Anticommutation bounds for Ising bonds with mixed axes in a field on a rectified triangular prism

With Pauli matrices X, Y, Z on 9 sites, H is the sum of
−2XᵢXⱼ on i–j = 1–6, 2–6, 4–9, 5–6, 5–9, 6–7, 7–9, 8–9
−3ZᵢZⱼ on i–j = 1–3, 2–3, 3–4, 3–8
−2YᵢYⱼ on i–j = 1–2, 1–5, 2–7, 4–5, 4–8, 7–8
−2Zᵢ on every site
Bound its lowest eigenvalue E₀.

Bounds, including those on the stars' eigenvalues, are rounded outwards (lower ones down, upper ones up). Percentages come from the printed bounds.

The 27 terms alone give E₀ ≥ −23×2 − 4×3 = −58. If strings P anticommute in pairs, (Σ cP)² = Σ c². Split H into such groups, and add up their minima:
  −2X₁X₆ − 3Z₁Z₃ − 2Y₁Y₅ ≥ −√17
  −2X₂X₆ − 3Z₂Z₃ − 2Y₁Y₂ ≥ −√17
  −2X₄X₉ − 3Z₃Z₄ − 2Y₄Y₈ ≥ −√17
  −2X₅X₆ − 2Z₆ ≥ −√8
  −2X₅X₉ − 2Y₄Y₅ − 2Z₅ ≥ −√12
  −2X₆X₇ − 2Y₂Y₇ − 2Z₇ ≥ −√12
  −2X₇X₉ − 2Z₉ ≥ −√8
  −2X₈X₉ − 3Z₃Z₈ − 2Y₇Y₈ ≥ −√17
  the 5 terms left, one by one, ≥ −10
So E₀ ≥ −4×√17 − 2×√8 − 2×√12 − 5×2 ≥ −39.078.

Halving some terms between two groups does better:
  −X₁X₆ − 3Z₁Z₃ − 2Y₁Y₅ ≥ −√14
  −X₁X₆ − Y₁Y₂ − 2Z₁ ≥ −√6
  −X₂X₆ − 3Z₂Z₃ − 2Y₂Y₇ ≥ −√14
  −X₂X₆ − Y₁Y₂ − 2Z₂ ≥ −√6
  −X₄X₉ − 3Z₃Z₄ − Y₄Y₈ ≥ −√11
  −X₄X₉ − Y₄Y₅ − 2Z₄ ≥ −√6
  −2X₅X₆ − Y₄Y₅ − 2Z₅ ≥ −3
  −2X₅X₉ − 2Z₉ ≥ −√8
  −2X₆X₇ − 2Z₆ ≥ −√8
  −2X₇X₉ − Y₇Y₈ − 2Z₇ ≥ −3
  −X₈X₉ − 3Z₃Z₈ − Y₇Y₈ ≥ −√11
  −X₈X₉ − Y₄Y₈ − 2Z₈ ≥ −√6
  −2Z₃ ≥ −2
So E₀ ≥ −2×√14 − 4×√6 − 2×√11 − 2×3 − 2×√8 − 2 ≥ −37.572.

Or split H into stars, each with the field on a site and half of each of its bonds. Their lowest eigenvalues are at least −4.154 for {1,2,4,8}, −8 for {3}, −3.465 for {5,7} and −4.473 for {6,9}, so E₀ ≥ −40.492.

From above, take a stabilizer state with Z₁ = Z₂ = Z₃ = Z₄ = Z₅ = Z₆ = Z₇ = Z₈ = Z₉ = +1. Then Z₁Z₃ = Z₁·Z₃ = +1, Z₂Z₃ = Z₂·Z₃ = +1, Z₃Z₄ = Z₃·Z₄ = +1 and Z₃Z₈ = Z₃·Z₈ = +1. The other 14 terms average 0, as each anticommutes with one of these (X₁X₆ with Z₁, X₂X₆ with Z₂, X₄X₉ with Z₄, X₅X₆ with Z₅, X₅X₉ with Z₅, X₆X₇ with Z₆, X₇X₉ with Z₇, X₈X₉ with Z₈, …). So E₀ ≤ −4×3 − 9×2 = −30.

Diagonalization certifies −34.76718 ≤ E₀ ≤ −34.76717. Relative to that upper bound, the groups are 8.1% off, the stars 16% and the stabilizer state 14%. A moment bound minimizes ⟨H⟩ requiring only ⟨O†O⟩ ≥ 0, for O in the span of 1 and:
  the 27 single Paulis (37 moments after symmetry): E₀ ≥ −40.664, 17% off
  the 27 terms, knowing only which anticommute (Lovász): E₀ ≥ −37.374, 7.5% off
  the terms, with their true products (89 moments): E₀ ≥ −37.374, 7.5% off
  + all strings on a site or bond (530 moments, 0.3 s): E₀ ≥ −34.788, 0.060% off
  + products of touching terms (723 moments, 0.7 s): E₀ ≥ −34.7737, 0.019% off
  + products of any two terms (1788 moments, 22 s): E₀ ≥ −34.7672, <0.001% off

Uncertified means of each type of term:
term | Lovász | last relaxation | a ground state
XX | 0.507 | 0.481 | 0.481
ZZ | 0.851 | 0.922 | 0.922
YY | 0.401 | 0.182 | 0.182
Z | 0.791 | 0.768 | 0.768